A sum of squares for an Ising–XXZ model on a star with four arms

Each site has a spin ½ with Pauli matrices X, Y, Z, and a string is a product of these. Enclose the lowest eigenvalue E₀ of
  (a) H = 2Z₁Z₂ + 2Z₁Z₃ + 2Z₁Z₄ + 2Z₁Z₅ + X₁X₅ + Y₁Y₅
  (b) H = Z₁Z₂ + Z₁Z₃ + Z₁Z₄ + Z₁Z₅ + X₁X₄ + Y₁Y₄

Bounds are rounded outwards (lower ones down, upper ones up). Percentages come from the rounded numbers as printed.

(a) Giving each term its own lowest eigenvalue, E₀ ≥ −10. The aim is to write the energy as a constant plus squares A†A, whose means cannot be negative. H is unchanged by the site permutations (2 3 4) and (2 3). Average the ground state over the group that these generate, and write ≃ between operators that then have equal means. Then H ≃ 6Z₁Z₂ + 2Z₁Z₅ + X₁X₅ + Y₁Y₅. In A†A, two strings with real coefficients leave a cross term only if they commute, and a relative factor i reverses that. Take
  A₁ = 6Z₁Z₅ − X₁X₅ − Y₁Y₅ + 6Z₂Z₅
    A₁² = 74 + 12Y₁Y₅ + 12X₁X₅ + 72Z₁Z₂ − 2Z₁Z₅
Let W = A₁², and compare it with the energy term by term:
operator | coefficient in W | in 12H
Z₁Z₂ | 72 | 72
Z₁Z₅ | −2 | 24
X₁X₅ | 12 | 12
Y₁Y₅ | 12 | 12
1 | 74 | 0
So 12H ≃ W − 74 + 26Z₁Z₅. As ⟨W⟩ ≥ 0 and no string's mean exceeds 1 in size, E₀ ≥ (−74 − 26)/12 = −25/3 ≥ −8.3334.

For an upper bound, take these blocks side by side (unnormalized, with Z = 1 on ↑):
  |↑↑↓⟩ − 6|↓↑↑⟩ on sites 1, 4 and 5, with ⟨Z₁⟩ = ⟨Z₁Z₄⟩ = −35/37, ⟨X₁X₅⟩ = ⟨Y₁Y₅⟩ = −12/37, ⟨Z₁Z₅⟩ = −1
  |↑⟩ on site 2, with ⟨Z₂⟩ = 1
  |↑⟩ on site 3, with ⟨Z₃⟩ = 1
A term's mean is the product of its parts' means in the blocks. This gives ⟨H⟩ = 2·(−35/37) + 2·(−35/37) + 2·(−35/37) + 2·(−1) − 12/37 − 12/37 = −308/37 ≤ −8.3243.

Hence −8.3334 ≤ E₀ ≤ −8.3243, a gap of 0.11% of the trial energy's depth below the spectrum's mean (at 0). Numerically (uncertified) E₀ ≈ −8.32456, so the lower bound has 97% of the slack.

(b) Term by term, E₀ ≥ −6. H is unchanged by the site permutations (2 3 5) and (2 3). Average the ground state over the group that these generate, and write ≃ between operators that then have equal means. Then H ≃ 3Z₁Z₂ + Z₁Z₄ + X₁X₄ + Y₁Y₄. Take
  A₁ = 4X₁ + X₄ − 3iY₁Z₂ + iZ₁Y₄
    A₁†A₁ = 27 + 8X₁X₄ + 24Z₁Z₂ + 8Y₁Y₄ − 2Z₁Z₄
Let W = A₁†A₁:
operator | in W | in 8H
Z₁Z₂ | 24 | 24
Z₁Z₄ | −2 | 8
X₁X₄ | 8 | 8
Y₁Y₄ | 8 | 8
1 | 27 | 0
So 8H ≃ W − 27 + 10Z₁Z₄. Thus E₀ ≥ (−27 − 10)/8 = −37/8 = −4.625.

For an upper bound, take these blocks side by side:
  |↑↑↓⟩ − 3|↓↑↑⟩ on sites 1, 3 and 4, with ⟨Z₁⟩ = ⟨Z₁Z₃⟩ = −4/5, ⟨X₁X₄⟩ = ⟨Y₁Y₄⟩ = −3/5, ⟨Z₁Z₄⟩ = −1
  |↑⟩ on site 2, with ⟨Z₂⟩ = 1
  |↑⟩ on site 5, with ⟨Z₅⟩ = 1
This gives ⟨H⟩ = −4/5 − 4/5 − 1 − 4/5 − 3/5 − 3/5 = −23/5 = −4.6.

Hence −4.625 ≤ E₀ ≤ −4.6, a gap of 0.54% of the trial energy's depth below the spectrum's mean (at 0). Numerically E₀ ≈ −4.6056, so the lower bound has 78% of the slack.